The order of the low levels of HeH₃³⁺ (triangle with a long tail, R = 1.5 bohr)

Two electrons move in the continuum around fixed nuclei: H(1), H(2) and H(3) form an equilateral triangle of side R, and He is a distance 2R beyond H(3), on the line from the triangle's centre, where R = 1.5. In atomic units Ĥ = h₁ + h₂ + 1/r₁₂, with h = −∇²/2 − 1/r_H(1) − 1/r_H(2) − 1/r_H(3) − 2/r_He. Energies omit the nuclear repulsion, 3·1/1.5 + 2/3 + 2·2/4.364 ≈ 3.583. The point group is C2v, with H(1) at (0, 0.75, −1.98), H(2) at (0, −0.75, −1.98), H(3) at (0, 0, −0.68) and He at (0, 0, 2.32). Levels are numbered 1¹A₁, 2¹A₁, … in each sector. How much of their order can be proved?

Bounds are rounded outwards (lower ones down, upper ones up). Gaps come from the printed numbers.

The states of h below −0.78 are counted by the eigenvalues above 1 of its Birman–Schwinger kernel. Expanding that in 1540 Sturmians, with a bound on the rest, shows that eigenvalue number 18 is at most 0.975, so there are only 17: 8×a₁ + 4×b₂ + 4×b₁ + a₂. Gaussian orbitals |i⟩ approximate those, and 5×a₁ + 3×b₂ + a₂ + 3×b₁ more allow for correlation. Bounds on their residuals prove h ≥ Σ eᵢ|i⟩⟨i| − 0.78(1 − P), where P projects on all 29. These are the main ones used below, with their radius about the centre of charge, their mean inverse distance from each kind of centre (which shows where they sit) and their e:

orbital | √⟨r²⟩ | ⟨1/r_H(1)⟩ | ⟨1/r_H(3)⟩ | ⟨1/r_He⟩ | e
1a₁ | 2.40 | 0.24 | 0.35 | 1.96 | −2.8028
2a₁ | 1.85 | 0.91 | 1.05 | 0.31 | −2.5723
3a₁ | 2.06 | 0.66 | 0.81 | 0.39 | −1.7660
1b₂ | 2.38 | 0.79 | 0.60 | 0.26 | −1.6374
1b₁ | 2.4 | 0.45 | 0.54 | 0.32 | −1.4339
4a₁ | 2.9 | 0.41 | 0.60 | 0.41 | −1.2616

Without repulsion a configuration has its bare energy, the sum of its e. A state with an electron outside P is only known to lie above −2.8028 − 0.78 = −3.5828, a ceiling on every bound from these orbitals. Bazley's projection restores part of the repulsion: by Cauchy–Schwarz, 1/r₁₂ is at least the operator that is (Q r₁₂ Q)⁻¹ on a set Q of configurations and 0 elsewhere, so that replacement lowers every level. Here Q holds all 841 products, and the true Ĥ in the same space gives upper bounds (19 s). Each gap is relative to the level's distance below the one-electron ion at −2.802.

level | leading configuration (uncertified) | its bare energy | lower | upper | gap
1¹A₁ | 1a₁ 2a₁ 93% | −2.8028 − 2.5723 = −5.3751 | −5.106 | −5.101 | 0.22%
1³A₁ | 1a₁ 2a₁ over 99% | −2.8028 − 2.5723 = −5.3751 | −5.102 | −5.097 | 0.22%
2¹A₁ | (1a₁)² 80% | −2.8028 − 2.8028 = −5.6056 | −4.607 | −4.518 | 5.2%
3¹A₁ | (2a₁)² 94% | −2.5723 − 2.5723 = −5.1446 | −4.443 | −4.402 | 2.6%
2³A₁ | 1a₁ 3a₁ 96% | −2.8028 − 1.7660 = −4.5688 | −4.243 | −4.237 | 0.42%
4¹A₁ | 1a₁ 3a₁ 80% | −2.8028 − 1.7660 = −4.5688 | −4.205 | −4.179 | 1.9%
1³B₂ | 1a₁ 1b₂ 98% | −2.8028 − 1.6374 = −4.4402 | −4.189 | −4.185 | 0.29%
1¹B₂ | 1a₁ 1b₂ 98% | −2.8028 − 1.6374 = −4.4402 | −4.188 | −4.184 | 0.29%
1³B₁ | 1a₁ 1b₁ 92% | −2.8028 − 1.4339 = −4.2367 | −3.952 | −3.948 | 0.35%
1¹B₁ | 1a₁ 1b₁ 90% | −2.8028 − 1.4339 = −4.2367 | −3.949 | −3.945 | 0.35%
3³A₁ | 2a₁ 3a₁ 96% | −2.5723 − 1.7660 = −4.3383 | −3.887 | −3.875 | 1.1%
4³A₁ | 1a₁ 4a₁ 84% | −2.8028 − 1.2616 = −4.0644 | −3.766 | −3.758 | 0.84%

The same calculation puts every other level at −3.754 or above, so exactly 6·1 + 6·3 = 24 states lie lower, counting each level's spin and spatial degeneracy. The proved order is {1¹A₁, 1³A₁} < 2¹A₁ < 3¹A₁ < 2³A₁ < {4¹A₁, 1³B₂, 1¹B₂} < {1³B₁, 1¹B₁} < 3³A₁ < 4³A₁, with overlapping enclosures in braces. Repulsion puts 1³A₁ below 2¹A₁, although 1a₁ 2a₁ starts 0.2305 above (1a₁)².

Separate Temple–Lehmann bounds with correlated Gaussians narrow 1¹A₁ to [−5.1017699, −5.1017339], 1³A₁ to [−5.0980287, −5.0980140] and 1³B₂ to [−4.1854613, −4.1853994]. That sharpens the order to 1¹A₁ < 1³A₁ < 2¹A₁ < 3¹A₁ < 2³A₁ < {4¹A₁, 1¹B₂, 1³B₂} < {1³B₁, 1¹B₁} < 3³A₁ < 4³A₁.

Where one configuration makes up at least half of both a triplet and a singlet of the same symmetry, the best of these enclosures test Hund's rule. The means are those of the pure configuration in each spin:

configuration | levels | ⟨r₁₂⟩ | ⟨1/r₁₂⟩ | singlet − triplet | lower level
1a₁ 2a₁ | 1³A₁, 1¹A₁ | 3.81, 3.68 | 0.280, 0.325 | [−0.0037559, −0.0037052] | singlet
1a₁ 3a₁ | 2³A₁, 4¹A₁ | 3.44, 3.37 | 0.349, 0.406 | [0.032, 0.064] | triplet
1a₁ 1b₂ | 1³B₂, 1¹B₂ | 4.12, 4.10 | 0.262, 0.267 | [−0.0026006, 0.0014613] | undecided
1a₁ 1b₁ | 1³B₁, 1¹B₁ | 3.60, 3.56 | 0.319, 0.337 | [−0.001, 0.007] | undecided